The magnetization curve of a spin-(½, ½, 3/2) Heisenberg strip with three sites, one square and one pendant spin per cell

Each cell n ∈ ℤ has spins aₙ, bₙ and cₙ of lengths ½, ½ and 3/2 (ħ = 1), and

H = H₀ − h Sᶻ_total, with H₀ = Σₙ [aₙ·bₙ + aₙ·aₙ₊₁ + bₙ·cₙ + bₙ·bₙ₊₁].

Bound M, the ground state's Sᶻ per cell, for h ≥ 0.

Bounds on energies, M and h are rounded outwards (lower ones down, upper ones up). Widths come from the printed bounds.

Let e(h) be the ground-state energy per cell. At h = 2, the translates of

K = a₁·b₁ + a₁·a₂ + b₁·c₁ + b₁·b₂ − aᶻ₁ − aᶻ₂ − 2 bᶻ₁ − 2 cᶻ₁

add up to H. The lowest sectors of K begin at −4.054 for total Sᶻ = ½ (15 states), −4.824 for 3/2 (11), −4.797 for 5/2 (5) and −3.5 for 7/2 (1). So e(2) ≥ −4.824.

Below, L ≤ e comes in the same way from clusters of up to eight spins, with the best added operator that cancels between translates. These are separate certificates, which are not printed, and L(2) = −4.586 improves on the bound from K. A matrix-product state with ⟨H₀⟩ ≤ ε and magnetization m (both rounded safely) gives e ≤ U = ε − hm, rounded up. Reversing all spins shows that M ≥ 0 for h > 0. A ground state at h is a trial state at h′, so (h′ − h)M ≤ U(h) − L(h′), and the best h′ on each side gives the last column. A cluster certificate proves M = 2.5 for h > 4.333.

h | ε | m | U | L | proved M
0 | −2.0204 | 0 | −2.0204 | −2.086 | within ±0.80
0.4 | −1.8619 | 1.0289 | −2.2734 | −2.339 | 0.46 to 1.29
0.8 | −1.7281 | 1.2545 | −2.7317 | −2.788 | 0.98 to 1.52
1.2 | −1.4844 | 1.5 | −3.2844 | −3.344 | 1.24 to 1.63
1.6 | −1.4844 | 1.5 | −3.8844 | −3.945 | 1.37 to 1.76
2 | −1.1106 | 1.7102 | −4.531 | −4.586 | 1.48 to 1.92
2.4 | −0.7769 | 1.8622 | −5.2461 | −5.304 | 1.65 to 2.05
2.8 | −0.4688 | 1.9812 | −6.0161 | −6.066 | 1.78 to 2.17
3.2 | −0.2041 | 2.0697 | −6.8271 | −6.888 | 1.90 to 2.23
3.6 | 0.0861 | 2.1549 | −7.6715 | −7.749 | 2.00 to 2.29
4 | 0.4936 | 2.2618 | −8.5536 | −8.613 | 2.08 to 2.37
4.4 | 1.5 | 2.5 | −9.5 | −9.5 | 2.5

The trial states stay at m ≈ 3/2 (3/5 of saturation) from h = 1.2 to 1.6, but with U − L up to 0.0606 there, M is held only loosely. The trial state at h = 1.2 has, averaged over n, ⟨aᶻₙ⟩ = 0.211, ⟨bᶻₙ⟩ = −0.093, ⟨cᶻₙ⟩ = 1.382, ⟨aₙ·bₙ⟩ = −0.420, ⟨aₙ·aₙ₊₁⟩ = −0.197, ⟨bₙ·cₙ⟩ = −0.631 and ⟨bₙ·bₙ₊₁⟩ = −0.237.

At h = 1.6, the rows 0.8 and 2 give (−2.788 + 3.8844)/0.8 ≤ M ≤ (−3.8844 + 4.586)/0.4. That interval depends on the cluster (a run of sites in the order a₁, b₁, c₁, a₂, …) as follows. The row a₁…b₂ beats the −4.824 of K on the same cluster, because K has only simple weights and no other added operator.

best of up to three clusters of each length, by the sum of both L | L(0.8) | L(2) | M(1.6) | width, as a part of saturation | time
a₁…b₂ | −3.046 | −4.793 | 1.04 to 2.28 | 50% | 0.1 s
a₁…c₂ | −2.986 | −4.77 | 1.12 to 2.22 | 44% | 0.3 s
b₁…b₃ | −2.912 | −4.633 | 1.21 to 1.88 | 27% | 1 s
first table (up to 8 spins) | −2.788 | −4.586 | 1.37 to 1.76 | 16% | 5 s

The rounded table can't prove an exactly flat plateau, but it limits how wide one can be. A state of magnetization M has ⟨H₀⟩ ≥ L + hM for every row of the first table. To be a ground state it must lie at or below every trial energy, which is possible only between the fields listed here for chosen values of M.

M | ⟨H₀⟩ ≥ | lowest h | highest h
1/2 | −2.086 | 0 | (−1.8619 + 2.086)/(1.0289 − 0.5) ≤ 0.43
3/2 | −1.544 | (−1.544 + 1.7281)/(1.5 − 1.2545) ≥ 0.74 | (−1.1106 + 1.544)/(1.7102 − 1.5) ≤ 2.07